A particle in a floor plan of seven rectangles

· A B ·
· C D E
F G · ·

The columns are 1, 2, 3 and 2 wide, and the rows, from the top, 1, 1 and 2 high. Bound the lowest eigenvalue λ of the continuum −∇² in the lettered region, with ψ = 0 on its walls. Which shared edges matter most to the lower bound?

Bounds are rounded outwards (lower ones down, upper ones up). Gaps and losses come from the printed bounds.

Enlarging the region lowers λ, so the enclosing 8×4 box gives λ ≥ π²(1/64 + 1/16) ≥ 0.7710. Rounding it into a disc of the same area 18 also lowers it (Faber–Krahn), so λ ≥ 2.4048²π/18 ≥ 1.009. Along a wall-to-wall chord of length ℓ, the kinetic energy is at least π²/ℓ² per unit probability. Summed over the axis-parallel chords through a point, 1/ℓ² is 1/49 + 1/16 = 65/784 in C; 1/25 + 1/16 = 41/400 in A; 1/16 + 1/9 = 25/144 in G; 1/49 + 1/4 = 53/196 in D; 1/25 + 1/4 = 29/100 in B; 1/9 + 1/4 = 13/36 in F; and no less in E. So λ ≥ 65π²/784 ≥ 0.8182.

The inscribed 5×2 rectangle ABCD gives λ ≤ 29π²/100 ≤ 2.863. A better trial state mixes the normalized ground states of three rectangles, each extended by zero: u₁ on ABCD (5×2, level 2.863), u₂ on ACG (2×4, level 3.085) and u₃ on FG (3×2, level 3.565). Where they overlap, (∫uᵢuⱼ, ∫∇uᵢ·∇uⱼ) is (0.273, 0.277) for u₁u₂; (0.486, 0.834) for u₂u₃. These are rounded to the safe side, and ψ = 10u₁ + 9u₂ + 3u₃ has ∫ψ² ≥ 265.384 and ∫|∇ψ|² ≤ 663.166, so λ ≤ 2.499.

Hersch's method gives each shared edge its own number p, and adds p∫ψ² over that edge to the energy on one side and −p∫ψ² on the other, which changes nothing in total. Each rectangle then separates into intervals with these Robin coefficients at their ends (∞ at walls), and λ is at least the lowest rectangle's level. The table gives each interval's two coefficients and its ground state, with rounded constants and coordinates measured within the rectangle, and adds up the exact levels, each rounded down.

rectangle | x ends: ground state | y ends: ground state | level ≥
A | (∞, 0.3): sin(0.940x) | (−0.6, ∞): sin(1.05(1−y)) | 0.883 + 1.108 = 1.991
B | (−0.3, ∞): sin(0.181(3−x)) | (−0.3, ∞): sin(1.35(1−y)) | 0.032 + 1.829 = 1.861
C | (∞, 1): sin(1.14x) | (0.1, 0.6): cos(0.782y − 0.13) | 1.309 + 0.611 = 1.920
D | (−1, 2.8): sinh(0.998(3−x) + 0.37) | (∞, 0.3): sin(1.74y) | −0.996 + 3.032 = 2.036
E | (−2.8, ∞): sinh(2.80(2−x)) | (∞, ∞): sin(πy) | −7.840 + 9.869 = 2.029
F | (∞, −1.1): sinh(0.553x) | (∞, ∞): sin(πy/2) | −0.307 + 2.467 = 2.160
G | (1.1, ∞): sin(1.16(2−x)) | (∞, −0.1): sin(0.716y) | 1.354 + 0.512 = 1.866

Hence λ ≥ 1.861, set by B. Subdividing tightens this. Each row below uses the optimal p on its grid for the lower bound, and Rayleigh–Ritz with piecewise biquadratic functions for the upper one. Graded parts grow as 1:3:5:… from both ends.

parts per side | numbers p | functions | lower | upper | gap/upper | time
1 | 7 | 15 | 1.925 | 2.254 | 15% | 8 ms
2 equal | 42 | 85 | 2.049 | 2.223 | 7.8% | 10 ms
4 equal | 196 | 393 | 2.126 | 2.208 | 3.7% | 30 ms
8 equal | 840 | 1681 | 2.166 | 2.202 | 1.6% | 90 ms
8 graded | 840 | 1681 | 2.180 | 2.199 | 0.86% | 90 ms
16 graded | 3472 | 6945 | 2.1928 | 2.1980 | 0.24% | 0.4 s

The certificate's 1.861 closes 72% of the gap between Faber–Krahn's 1.009 and the upper bound 2.1980.

The undivided rectangles give 1.925 with optimal p. Here one edge at a time is held at p = 0, a plain Neumann cut, and the others are re-optimized.

edge | size of its best p | λ ≥ | loss
F–G | 1.17 | 1.550 | 0.375
C–D | 1.00 | 1.673 | 0.252
A–C | 0.65 | 1.714 | 0.211
C–G | 0.07 | 1.873 | 0.052
B–D | 0.24 | 1.902 | 0.023
A–B | 0.37 | 1.912 | 0.013
D–E | 2.82 | 1.924 | 0.001

The largest p, 2.82 at D–E, isn't the most needed: its two rectangles hold 8.1% of the best trial state, and those of F–G hold 38%.